An electron and a repulsive charge in a hard sphere with a magnetic field

In atomic units and without spin, H = ½(p + A)² + 1/r, with A = 0.45(−y, x, 0), in the continuum ball r < 3, with ψ = 0 at its wall. Enclose E, the lowest level with L_z = −1 and even parity in z. Levels are counted within that sector.

Bounds are rounded outwards (lower ones and floors down, upper ones up). Gaps come from the printed numbers.

Split off U = 0.10125(x² + y²), which is at least 0 in the ball. The rest, including 0.45L_z, separates, and local energies bound its first levels:
level | orbital | at least
1 | 2p | 1.270
2 | 4f | 2.764
3 | 3p | 3.633

Try f = r(3 − r)Y(1, −1), where Y(ℓ, m) are normalized spherical harmonics with Condon–Shortley signs.
  (x² + y²)Y(1, −1) = r²[(4/5)Y(1, −1) − (2√14/35)Y(3, −1)], and ⟨r²⟩ = 15/4.
With ⟨½p²⟩ = 7/6 and ⟨1/r⟩ = 7/12, E ≤ 7/6 + 7/12 − 0.45 + 0.30375 ≤ 1.604, and the variance is 0.4302. Temple's bound E ≥ ⟨H⟩ − variance/(ρ − ⟨H⟩) needs a floor ρ under level 2 but above ⟨H⟩, and 2.764 is one.

To raise it, replace U by sU, so that every level rises with s. A floor ρ for one level then stays valid at larger s. There, each negative root of (H − ρ)v = μ(H − ρ)²v in a basis gives a floor ρ + 1/μ for one of the levels below (Lehmann). With 56 polynomials, and each s chosen beforehand from their Ritz values:
s | floor used | new floors, from level 1 | seconds, given the matrices
1 | 3.633 for level 3 | 1.552, 2.999 | 0.003
With ρ = 2.999 as the floor for level 2, the single function f gives about 1.6038 − 0.4302/1.395, so E ≥ 1.29. Two orthogonal functions, each normalized, do better:
function | row of H | row of H² | coefficient
r(3 − r)Y(1, −1) | 1.6037, 0.2488 | 3.002, 2.663 | 5
r(3 − r)(r − 15/8)Y(1, −1) | 0.2488, 4.2216 | 2.663, 24.613 | −1
That mixture has ⟨H⟩ ≈ 41.8261/26 ≈ 1.6087, ⟨H²⟩ ≈ 73.033/26 ≈ 2.809 and variance 0.221, so 1.44 ≤ E ≤ 1.61.

Lehmann's lower bound is Temple's for the best mixture. Here it and Ritz's upper bound use polynomials in r, x, y and z that vanish at the wall, and Δ ≈ 1.45 is the distance to level 2.
degree | functions | Lehmann from 2.764 | Lehmann from 2.999 | Ritz | gap/Δ | seconds, given the matrices
2 | 1 | 1.23 | 1.29 | 1.61 | 0.22 | 0.004
3 | 2 | 1.44 | 1.46 | 1.59 | 0.090 | 0.004
4 | 4 | 1.543 | 1.5464 | 1.5546 | 0.0057 | 0.004
5 | 6 | 1.5509 | 1.5513 | 1.5530 | 0.0012 | 0.004
6 | 9 | 1.55256 | 1.55265 | 1.55279 | 9.7e-5 | 0.004
8 | 16 | 1.5527712 | 1.55277161 | 1.55277252 | 6.3e-7 | 0.004

The best function has ⟨x² + y²⟩ ≈ 2.67 (f has 3.00), and its largest weights are 0.9967 on Y(1, −1), 0.0032 on Y(3, −1) and 3.3e-6 on Y(5, −1) (uncertified).

Scaling the applied field:
factor | steps in s | level 2's floor before | after | lower | upper
0.1 | 0 | 3.169 | 3.169 | 1.67845 | 1.67846
0.3 | 0 | 3.079 | 3.079 | 1.61189 | 1.61190
0.7 | 0 | 2.899 | 2.899 | 1.54675 | 1.54676
1 | 1 | 2.764 | 2.999 | 1.55277 | 1.55278
1.3 | 1 | 2.629 | 3.018 | 1.59924 | 1.59925